Ground state of 19 particles with the Coulomb repulsion 1/r on a hemisphere

19 identical classical particles lie on the part z ≥ 0 of the sphere ρ² + z² = 1 (ρ is the distance from the z axis). Each of the 171 pairs adds v = 1/r, with r the straight-line distance. Enclose the lowest energy E₀ over all configurations.

Bounds, including the cost of any other n, are rounded outwards (lower ones down, upper ones up). Gaps come from the printed bounds.

The tangent in r² at r = 1.45 gives v ≥ 1.0344 − 0.16401r² (rounded outwards). All points lie in a ball of squared radius 1, so Σ_pairs r² ≤ 361, and E₀ ≥ 117.6. A regular 19-gon at ρ = 1 has the distances 0.329, 0.649, 0.952, 1.228, 1.471, 1.674, 1.832, 1.939, 1.993. Unrounded, they give v = 3.038, 1.540, 1.051, 0.8141, 0.6796, 0.5973, 0.5460, 0.5158, 0.5017, so E₀ ≤ 176.4.

The best of 600 numerical descents (point group C6v), with its particles grouped by place on the meridian, and with distances and energies from the unrounded positions:
particles | ρ | z | azimuths φ (°) | nearest r | Σv within
1 | 0 | 1 | – | 0.805 | 0
6 | 0.737 | 0.676 | 15 75 135 195 255 315 | 0.737 | 14.8800
12 | 1 | 0 | 0 30 60 90 120 150 180 210 240 270 300 330 | 0.514 | 59.8084
Pairs between rows add 7.4544 (1 with 2), 8.4853 (1 with 3), 58.6364 (2 with 3). The total, verified and rounded up, gives E₀ ≤ 149.265.

Let K(x, x′) = Σ_m K_m(s, s′) cos m(φ − φ′), s being the place on the meridian. If each K_m is a positive semidefinite form in a few functions of s, then Σ_ij K, with i = j included, is a sum of squares. Subtracting it and sharing the one-body terms among the pairs gives E₀ ≥ 171 min [v − 2K(x, x′) + W(x) + W(x′)] with W = −K(x, x)/18. With functions adapted to the trial configuration above, a semidefinite program picks K at sampled positions, and the minimum is then bounded rigorously on small cells that cover all positions. Its dual, the relaxed optimum, is a pair distribution that no configuration need have. The table gives its (uncertified) particle count and mean z in zones cut midway between the rows above. Gaps are relative to 19a|v′(a)| = 37.0, with a = 0.514 the median nearest distance.
functions for m = 0, 1, … | relaxed optimum | lower bound | gap | seconds
3 2 1 1 | 0.07 at 0.96, 4.4 at 0.81, 14.53 at ≈0 | 136.2 | 35% | 5.1
4 3 2 2 1 1 | 0.04 at 0.98, 5.49 at 0.77, 13.47 at ≈0 | 144.92 | 12% | 5.1
6 4 4 3 3 2 2 1 1 | 1.03 at 0.99, 6 at 0.67, 11.97 at ≈0 | 148.816 | 1.2% | 8.4
8 7 6 5 5 4 4 3 3 2 1 1 | 1 at 1, 6.17 at 0.67, 11.83 at ≈0 | 149.241 | 0.065% | 9.7
10 9 8 8 7 7 6 6 5 5 4 3 3 2 2 1 1 | 1 at 1, 6.15 at 0.67, 11.85 at ≈0 | 149.248 | 0.046% | 20

A harmonic costs nothing on a thin ring where its own sum vanishes. On the trial's largest row, the unrounded angles give Σ_ij cos m(φ − φ′) = 0, 0, 0, 0, 0, 0.02, 0, 0, 0, 0, 0, 143.94, 0, 0 for m = 1 to 14. Of the best kernel's gap of 0.017 (with shares from unrounded values), 32% is the trial's Σ_ij K, led by m = 0 (31%). Passing from sampled positions to whole cells loses 48%, and the rest is pairs above the minimum.

The number n of particles with z > cos(π/8) ≈ 0.924 is 1 in the trial and 1 in the best kernel's relaxed optimum. Once n is fixed, pairs with two, one or no particles there can have separate minima. For n = 1 a new kernel gives 18 × 0.874489 + 153 × 0.872602 ≥ 149.248. One more kernel is made for n = 0 and one for n = 2 to 19 together (65 s in all), and each n takes the best bound from any kernel, the earlier ones included:
n | E, at least
0 | 149.535
1 | 149.248
2 | 149.490
3 | 149.767
4 to 19 | 150.030
Every ground state thus has n = 1, and any other n costs at least 0.22 more. In all, 149.248 ≤ E₀ ≤ 149.265, a gap of 0.046% against the tangent's 86%.